How small can Th⁷⁺ be?

The thorium ion Th⁷⁺ has 83 electrons and a fixed nucleus, with H = Σᵢ(−½∇ᵢ² − 90/rᵢ) + W (continuum, nonrelativistic, atomic units), where W sums 1/rᵢⱼ over 3403 pairs. What do bounds on energies prove about ⟨Σrᵢ⟩, ⟨Σrᵢ²⟩ and ⟨Σ1/rᵢ²⟩ in an exact ground state, of energy E?

Bounds are rounded outwards (lower ones down, upper ones up), as are the two percentages that pin ⟨Σ1/rᵢ²⟩. The gap and percentages come from the printed numbers.

The Hartree–Fock determinant [Xe] 4f¹⁴ 5d¹⁰ 6s² 6p³ ⁴S° gives E ≤ −24349. So for an observable A and any number t, a lower bound L on H + tA gives, in the ground state, t⟨A⟩ ≥ L − E ≥ L + 24349. Smearing the 83 electrons to Gaussians of width s lowers their repulsion, and their difference from a screening charge (charges q shaped like exp(−r²/a²)) has a positive Coulomb energy. Dropping that square gives Onsager's inequality W ≥ Σᵢu(rᵢ) − D, with u(r) = maxₛ[Σq erf(r/√(a² + s²))/r − 1/(√(2π)s)] and D = ΣΣqq′/√(π(a² + a′²)). That leaves independent electrons, whose lowest levels we add up. At t = 0, (q, a) = (3.6, 0.023), (15.2, 0.086), (36.4, 0.27), (26.7, 0.78) gives D ≤ 9112.51 (the unrounded sum of self-energies near 225, 1072, 1958, 365 and cross terms near 694, 546, 139, 2203, 584, 1329). At a few radii, with one term for each Gaussian and the smeared electron's self-energy last, adding the terms as rounded:

r | best s | u(r) | screened charge 90 − ru
0.01 | 0.012 | 149 + 197 + 152 + 39 − 33 = 504 | 85.0
0.03 | 0.017 | 103 + 188 + 151 + 39 − 23 = 458 | 76.3
0.1 | 0.036 | 36.0 + 132.3 + 144.3 + 38.4 − 11.1 = 339.9 | 56.0
0.3 | 0.084 | 12.0 + 50.6 + 105.1 + 36.6 − 4.7 = 199.6 | 30.1
1 | 0.31 | 3.60 + 15.20 + 36.38 + 24.24 − 1.29 = 78.13 | 11.9
3 | 1.2 | 1.20 + 5.06 + 12.13 + 8.87 − 0.33 = 26.93 | 9.2

Lower bounds on the filled levels of −½∇² − 90/r + u are 1s² −3562.03, 2s² −623.51, 2p⁶ −604.89, 3s² −160.70, 3p⁶ −151.18, 3d¹⁰ −132.88, 4s² −43.51, 4p⁶ −39.05, 4d¹⁰ −30.62, 4f¹⁴ −18.96, 5s² −12.52, 5p⁶ −10.76, 5d¹⁰ −7.66, 6s² −4.73, 6p³ −4.15, so E ≥ −15638.77 − 9112.51 ≥ −24752. That gap, 403 or 1.7% of the upper bound's size, gets divided by t, so t can't be small, while a large t distorts the atom.

The virial theorem puts the kinetic energy at T ≤ 24752. Hardy's inequality gives ⟨Σ1/rᵢ²⟩ ≤ 8T ≤ 198016. Filling oscillator shells, 2 × 1.5 + 6 × 2.5 + 12 × 3.5 + 20 × 4.5 + 30 × 5.5 + 13 × 6.5 = 399.5, gives ⟨Σrᵢ²⟩ ≥ 399.5²/2T ≥ 3.2. Filling hydrogenic ones gives ⟨Σ1/rᵢ⟩ ≤ 2√((2/2 + 8/8 + 18/18 + 32/32 + 23/50)T) ≤ 665, so ⟨Σrᵢ⟩ ≥ 83²/665 ≥ 10.3. Adding tA to the one-electron potential, and refitting the screening, gives, around the best t:

A | t | L | ⟨A⟩
Σ1/rᵢ² | −0.015 | −25444 | ≤ 73000
Σ1/rᵢ² | −0.03 | −26242 | ≤ 63100
Σ1/rᵢ² | −0.07 | −29254 | ≤ 70072
Σ1/rᵢ² | 0.03 | −23598 | ≥ 25033
Σ1/rᵢ² | 0.07 | −22382 | ≥ 28100
Σ1/rᵢ² | 0.15 | −20587 | ≥ 25080
Σrᵢ | 70 | −22659 | ≥ 24.1
Σrᵢ | 150 | −20617 | ≥ 24.8
Σrᵢ | 300 | −17233 | ≥ 23.7
Σrᵢ² | 70 | −23647 | ≥ 10.0
Σrᵢ² | 150 | −22751 | ≥ 10.6
Σrᵢ² | 300 | −21441 | ≥ 9.6

With the term 150r², (q, a) = (2.4, 0.019), (9.6, 0.061), (19.7, 0.16), (51, 0.36) gives D ≤ 11331.81 and, per electron, the lower bounds 1s² −3515.16, 2s² −579.63, 2p⁶ −560.40, 3s² −119.40, 3p⁶ −109.81, 3d¹⁰ −91.36, 4s² 2.05, 4p⁶ 6.45, 4d¹⁰ 14.59, 4f¹⁴ 25.08, 5s² 56.04, 5p⁶ 58.21, 5d¹⁰ 61.85, 5g⁵ 64.92, so H + tA ≥ −11418.98 − 11331.81 ≥ −22751. Hence ⟨Σrᵢ²⟩ ≥ (−22751 + 24349)/150 ≥ 10.6. Compared with t = 0, this filling has 5 more in 5g, with 2 fewer in 6s and 3 fewer in 6p.

With the term 150r, (q, a) = (2.5, 0.019), (10, 0.062), (25.5, 0.17), (44.7, 0.38) gives D ≤ 11575.04 and, per electron, the lower bounds 1s² −3500.91, 2s² −561.40, 2p⁶ −543.06, 3s² −94.10, 3p⁶ −85.09, 3d¹⁰ −68.01, 4s² 34.57, 4p⁶ 38.77, 4d¹⁰ 46.43, 4f¹⁴ 56.12, 5s² 89.33, 5p⁶ 91.40, 5d¹⁰ 94.91, 5f⁵ 98.47, so H + tA ≥ −9041.57 − 11575.04 ≥ −20617. Hence ⟨Σrᵢ⟩ ≥ (−20617 + 24349)/150 ≥ 24.8.

The term −0.03/r² lowers the effective l of s states to √(¼ − 0.06) − ½ = −0.064. Then (q, a) = (3.5, 0.021), (14.7, 0.082), (36, 0.26), (27.8, 0.76) gives D ≤ 9253.08 and, per electron, the lower bounds 1s² −4119.42, 2s² −680.45, 2p⁶ −618.26, 3s² −172.92, 3p⁶ −153.40, 3d¹⁰ −133.14, 4s² −46.55, 4p⁶ −39.41, 4d¹⁰ −30.45, 4f¹⁴ −18.57, 5s² −13.18, 5p⁶ −10.72, 5d¹⁰ −7.49, 6s² −4.84, 6p³ −4.09, so H + tA ≥ −16988.51 − 9253.08 ≥ −26242. Hence ⟨Σ1/rᵢ²⟩ ≤ (−26242 + 24349)/(−0.03) ≤ 63100.

For comparison, per electron in the determinant's (not canonical) orbitals:

subshell | ⟨1/r²⟩ | ⟨r⟩ | ⟨r²⟩
1s | 16034 | 0.0168 | 0.000377
2s | 1815 | 0.0703 | 0.00580
2p | 607 | 0.0593 | 0.00426
3s | 424 | 0.175 | 0.0350
3p | 142 | 0.166 | 0.0320
3d | 83.2 | 0.144 | 0.0243
4s | 114 | 0.376 | 0.159
4p | 38.0 | 0.376 | 0.160
4d | 21.3 | 0.373 | 0.160
4f | 12.9 | 0.363 | 0.154
5s | 28.6 | 0.782 | 0.681
5p | 9.23 | 0.819 | 0.750
5d | 4.56 | 0.913 | 0.940
6s | 6.45 | 1.64 | 2.96
6p | 2.09 | 1.76 | 3.42
sum over all 83 | 42899 | 39.3 | 37.0

So ⟨Σ1/rᵢ²⟩, of which 1s supplies 75%, is pinned between 65% and 148% of the determinant's value. The bound on ⟨Σrᵢ⟩ reaches 63% (from T alone, 26%), and that on ⟨Σrᵢ²⟩, of which 6p supplies 28%, reaches 29% (from T alone, 8.6%). Neither gets an upper bound, since for t < 0 the energy is unbounded below.